Ground-state bootstrap of coupled anharmonic modes

On the whole of ℝ³, with ħ = 1, H = 0.5p_x² + 0.25p_y² + 0.5p_z² + V and
  V = −2x² + 0.25x⁴ + y² + y⁴ + 0.5z² + 0.5z⁴ + 0.5xyz − 0.5xz².
Bound the ground energy E₀ on both sides.

Bounds, including derived ones, are rounded outwards (lower ones down, upper ones up). Widths, growth factors and percentages come from the printed numbers.

The ground state is invariant under (y, z) → (−y, −z). The partial derivatives of V are
  V_x = x³ + 0.5yz − 0.5z² − 4x
  V_y = 4y³ + 0.5xz + 2y
  V_z = 2z³ + 0.5xy − xz + z
Stationarity, ⟨[H, O]⟩ = 0, gives
  O = xp_x: ⟨p_x²⟩ = ⟨x⁴⟩ + 0.5⟨xyz⟩ − 0.5⟨xz²⟩ − 4⟨x²⟩
  O = yp_y: ⟨p_y²⟩ = 8⟨y⁴⟩ + ⟨xyz⟩ + 4⟨y²⟩
  O = zp_z: ⟨p_z²⟩ = 2⟨z⁴⟩ + 0.5⟨xyz⟩ − ⟨xz²⟩ + ⟨z²⟩
  O = p_x: ⟨x³⟩ + 0.5⟨yz⟩ − 0.5⟨z²⟩ − 4⟨x⟩ = 0
  O = 2yp_z − zp_y: −4⟨y³z⟩ + 4⟨yz³⟩ + ⟨xy²⟩ − 2⟨xyz⟩ − 0.5⟨xz²⟩ = 0
So E₀ = ⟨ε⟩, with ε = 0.75x⁴ + 3y⁴ + 1.5z⁴ + 1.25xyz − 1.25xz² − 4x² + 2y² + z².

Every state has ⟨O†O⟩ ≥ 0, and the ground state also has ⟨O†[H, O]⟩ ≥ 0, as O cannot lower its energy. For O = ∂_x + W, with a polynomial W, these are ⟨P⟩ ≥ 0 and ⟨N⟩ ≥ 0, where
  P = xV_x + W² − W_x, N = ½V_xx − 2WV_x + 0.5W_x² + 0.25W_y² + 0.5W_z², and likewise in the other variables, with their own ⟨p²⟩ from above as the first term of P.

From below:
  O = ∂_x − 0.4 + 0.2x + 0.2x² − 0.1y² − 0.9z²: P₁ = 1.04x⁴ − 0.04x²y² − 0.36x²z² + 0.01y⁴ + 0.18y²z² + 0.81z⁴ + 0.08x³ − 0.04xy² + 0.5xyz − 0.86xz² − 4.12x² + 0.08y² + 0.72z² − 0.56x − 0.04
  O = ∂_y + 2.3y + 0.1z + 0.2xz: P₂ = 0.04x²z² + 8y⁴ + 1.92xyz + 0.04xz² + 9.29y² + 0.46yz + 0.01z² − 2.3
  O = ∂_z + 0.1y + 1.3z + 0.2xy − 0.2xz: P₃ = 0.04x²y² − 0.08x²yz + 0.04x²z² + 2z⁴ + 0.04xy² + 0.98xyz − 1.52xz² + 0.01y² + 0.26yz + 2.69z² + 0.2x − 1.3
  ε − 0.5P₁ − 0.25P₂ − 0.5P₃ = 0.23x⁴ + 0.04x²yz + 0.15x²z² + 0.995y⁴ − 0.09y²z² + 0.095z⁴ − 0.04x³ + 0.03xyz − 0.07xz² − 1.94x² − 0.3675y² − 0.245yz − 0.7075z² + 0.18x + 1.245
This equals −3.1 + vᵀGv, where the positive pivots of G's Gaussian elimination show that it is a sum of squares:
  v = (z², yz, y², x², x, 1), G = [0.095, 0, −0.07, 0.075, −0.035, −0.35375; 0, 0.05, 0, 0.02, 0.015, −0.1225; −0.07, 0, 0.995, 0, 0, −0.18375; 0.075, 0.02, 0, 0.23, −0.02, −0.98; −0.035, 0.015, 0, −0.02, 0.02, 0.09; −0.35375, −0.1225, −0.18375, −0.98, 0.09, 4.345], pivots ≈ 0.095, 0.050, 0.94, 0.16, 0.0018, 0.058
Hence E₀ ≥ −3.1.

From above:
  O = ∂_x + 0.6x: N₄ = −1.2x⁴ − 0.6xyz + 0.6xz² + 6.3x² − 1.82
  O = ∂_y + 3.4y: N₅ = −27.2y⁴ − 3.4xyz − 7.6y² + 3.89
  O = ∂_z + 2.2z: N₆ = −8.8z⁴ − 2.2xyz + 4.4xz² − 1.4z² − 0.5x + 2.92
  −ε − 0.63N₄ − 0.17N₅ − 0.24N₆ = 0.006x⁴ + 1.624y⁴ + 0.612z⁴ + 0.234xyz − 0.184xz² + 0.031x² − 0.708y² − 0.664z² + 0.12x − 0.2155
This equals −0.6 + vᵀGv:
  v = (z², yz, y², x², x, 1), G = [0.612, 0, −0.2, 0, −0.092, −0.332; 0, 0.4, 0, 0, 0.117, 0; −0.2, 0, 1.624, 0, 0, −0.354; 0, 0, 0, 0.006, 0, −0.01; −0.092, 0.117, 0, 0, 0.051, 0.06; −0.332, 0, −0.354, −0.01, 0.06, 0.3845], pivots ≈ 0.61, 0.40, 1.6, 0.0060, 0.0024, 0.050
Hence E₀ ≤ 0.6.

Give weight 1 to x, y and z and weight 2 to each momentum. Both conditions, for all O up to a total weight, and stationarity, for products of two such O, form a semidefinite program in the moments. Its least and greatest ⟨H⟩ bound E₀, and its duals are checked exactly. The width between the bounds is relative to the zero-point energy, E₀ − min V ≈ 2.57.

constraints | free moments | lower | upper | width | seconds
⟨V⟩ with position moments only | 18 | −4.2763 | none | — | 0.01
weight 2, without ⟨O†[H, O]⟩ ≥ 0 | 16 | −2.94 | none | — | 0.02
weight 2 (13 operators) | 24 | −2.94 | 0.45 | 1.3 | 0.04
weight 3 (32 operators) | 68 | −1.787 | 0.11 | 0.74 | 0.2
weight 4 (71 operators) | 135 | −1.7106 | −0.78 | 0.36 | 4
weight 5 (140 operators) | 274 | −1.709041 | −1.10 | 0.24 | 56

Trial states give E₀ ≤ −1.676 (Hartree product) and E₀ ≤ −1.708972 (24 oscillator states a variable).

With constraints left out at weight 3, each bound's distance from the opposite end of the best interval, [−1.709041, −1.708972], grows by the factor in brackets:

restriction | lower | upper
no O above weight 2 mixes three variables | −1.787 (×1.0) | 0.11 (×1.0)
⟨O†O⟩ only without momenta | −3.99 (×29) | 0.36 (×1.1)
⟨O†[H, O]⟩ ≥ 0 only to weight 2, stationarity kept | −2.94 (×16) | 0.45 (×1.2)
⟨O†O⟩ only to weight 2 | −2.94 (×16) | 0.42 (×1.2)
no O of weight 3 acts on x | −2.74 (×13) | 0.19 (×1.0)

The same constraints bound other means. The further columns are uncertified.

mean of | certified at weight 3 | a loose optimum at weight 2, without ⟨O†[H, O]⟩ ≥ 0 | Hartree product state
x | [−1.9, 1.9] | 0.050 | 1.88
x² | [1.3, 3.9] | 4.10 | 3.73
y² | [0.176, 0.194] | 0.23 | 0.18
z² | [0.24, 0.51] | 0.50 | 0.44
x²y² | [0.24, 0.76] | 0.96 | 0.66
yz | [−0.09, 0.03] | −0.055 | 0 within 10⁻⁴
x²z² | [0.4, 2.0] | 2.06 | 1.63
x⁴ | [5, 18] | 16.82 | 16.64
p_x² | [0.1, 1.4] | 0.11 | 1.30

The variance of y is at least 0.176, so the dipole sum rule makes its polarizability at least 8 × 0.176² ≥ 0.247. A Gaussian with variances 0.19, 0.17 and 0.4, centred at (1.9, 0, 0), gives E₀ ≤ −1.6313, above the best upper bound by 3.0% of the zero-point energy. The harmonic approximation min V + ½Σω, with min V ≈ −4.276 and ω ≈ 1.19, 1.88, 2.99, gives −1.246, which is provably too high.